Pairing of 58 active spin-½ fermions in momentum shells of a periodic cube: quasi-spin bounds

Above one frozen level, the model keeps four levels at ε = 0, 1, 2, 3 (in model units), with room for 6, 12, 8, 6 time-reversed pairs. Of the 58 spin-½ fermions, one in level 1 and one in level 3 stay unpaired (seniority 2), and their fixed energy 2 is left out. With p_j pairs in level j, and S₊ = Σ S_j₊ creating a pair in any state,
H = 2 p₂ + 4 p₃ + 6 p₄ − G S₊S₋, G = 0.5.
Bound the lowest energy E in this sector.

Bounds are rounded outwards (lower ones down, upper ones up), and the terms that go into them to the safe side. Gaps come from the printed numbers, unless stated otherwise.

Blocking leaves Ω = 5, 12, 7, 6 places for 28 pairs. The levels are quasi-spins 5/2, 6, 7/2, 3, with S_j₊S_j₋ = p_j(Ω_j − p_j + 1). The Fermi sea p = (5, 12, 7, 4) gives E ≤ 76 − 0.5·(5·1 + 12·1 + 7·1 + 4·3) = 58. The total quasi-spin is ≤ 15, so its Casimir gives S₊S₋ ≤ 28·3 = 84 and E ≥ 76 − 0.5·84 = 34. The state φ that attains 84 fills each level to 14/15, and has energy (14/15)·88 − 42 ≤ 40.14.

Hole pairs as bosons. The full levels have Σ 2ε_jΩ_j = 88, and S₊S₋ = S₋S₊ + 26. Since Ω_j − p_j ≥ S_j₋S_j₊/Ω_j, Cauchy–Schwarz shows that each of the 2 missing pairs takes away at most z, for any z > 6 with G Σ Ω_j/(z − 2ε_j) ≤ 1. At z = 18.202 that sum is 0.5·(5/18.202 + 12/16.202 + 7/14.202 + 6/12.202) < 1, so E ≥ 88 − 13 − 2·18.202 ≥ 38.59.

Two-level pieces. Write H as a sum of three pieces, each with one step of the spectrum and a share of G, so that E is at least the sum of their minima. With q pairs above level k, a piece is tridiagonal in q, for two quasi-spins that Perron–Frobenius makes maximal.
k | piece | quasi-spins | q | lowest ≥
1 | 2 q − 0.105 S₊S₋ | 5/2, 25/2 | 23 to 25 | 37.609
2 | 2 q − 0.2 S₊S₋ | 17/2, 13/2 | 11 to 13 | 7.144
3 | 2 q − 0.195 S₊S₋ | 12, 3 | 4 to 6 | −5.435
Piece 1 has diagonal (38.23, 42.12, 46.43) and off-diagonal −0.105·(√240, √200). Shifted by −37.609, its pivots are 0.621, 0.250, 0.0056 > 0.
Piece 2 has diagonal (12, 12.8, 14.4) and off-diagonal −0.2·(√408, √416). Shifted by −7.144, its pivots are 4.86, 2.30, 0.0061 > 0.
Piece 3 has diagonal (0.98, −0.92, −2.04) and off-diagonal −0.195·(√240, √276). Shifted by 5.435, its pivots are 6.42, 3.09, 0.0012 > 0.
Summing all three, E ≥ 39.318.

Schur complement. The state φ draws 28 of 30 places without replacement, so its energy variance is (28·2/29)·[376/30 − (88/30)²] ≤ 7.587. Orthogonal to φ the quasi-spin is ≤ 14, so S₊S₋ ≤ 27·2 and H ≥ 76 − 0.5·54 = 49. With φ's energy rounded down, the lower root of (40.133 − E)(49 − E) = 7.587 gives E ≥ 39.347.

Barta. No off-diagonal element of H is positive, so E is at least the least local energy Hψ/ψ of any ψ > 0. With the amplitude Π x_j^p_j on each placement of the 28 pairs, Hψ/ψ = Σ 2ε_j p_j − G[28 + (Σ p_j/x_j)(Σ (Ω_j − p_j) x_j)]. For x = 1, 0.8901, 0.7802, 0.6704, the five lowest of the 10 fillings p and the highest are
(5, 12, 7, 4): 76 − 0.5·(28 + 33.42028·1.3408) ≥ 39.5950
(3, 12, 7, 6): 88 − 0.5·(28 + 34.40358·2) ≥ 39.5964
(5, 10, 7, 6): 84 − 0.5·(28 + 34.15664·1.7802) ≥ 39.5971
(5, 12, 5, 6): 80 − 0.5·(28 + 33.84013·1.5604) ≥ 39.5979
(4, 11, 7, 6): 86 − 0.5·(28 + 34.28011·1.8901) ≥ 39.6035
(4, 12, 7, 5): 82 − 0.5·(28 + 33.91193·1.6704) ≥ 39.6767
So E ≥ 39.5950.

The projected BCS state (S₁₊ + 0.89 S₂₊ + 0.78 S₃₊ + 0.67 S₄₊)²⁸|blocked⟩/28! has a squared norm of about 0.0150, the t²⁸ coefficient of (1 + t)⁵ (1 + 0.7921 t)¹² (1 + 0.6084 t)⁷ (1 + 0.4489 t)⁶. It has ⟨p⟩ ≈ 4.77, 11.3, 6.49, 5.41 and, from unrounded values, Σ 2ε_j⟨p_j⟩ ≤ 81.08728 and ⟨S₊S₋⟩ ≥ 82.94194, so E ≤ 81.08728 − 0.5·82.94194 ≤ 39.6164. Barta's least and greatest local energies Hψ/ψ for a converged ψ > 0 (10 components, 10 ms) give 39.6162 ≤ E ≤ 39.6163, with ⟨p⟩ ≈ 4.77, 11.3, 6.49, 5.42. That upper bound is a gain of 18.3837 on the sea, of which this projected state misses 0.00054%.

The column G = 0.5 gives the gap from each lower bound above to 39.6163, as a share of that gain. The other two use their own gains, and retuned, unrounded bounds.
method | G = 0.125 | G = 0.5 | G = 2 | time
Casimir | 208% | 31% | 6.7% | <1 ms
bosons | 16% | 5.6% | 4.4% | 60 ms
two-level pieces | 25% | 1.6% | 0.089% | 30 ms
Schur | 108% | 1.5% | 0.015% | <1 ms
Barta | 3.6% | 0.12% | 0.0051% | 10 ms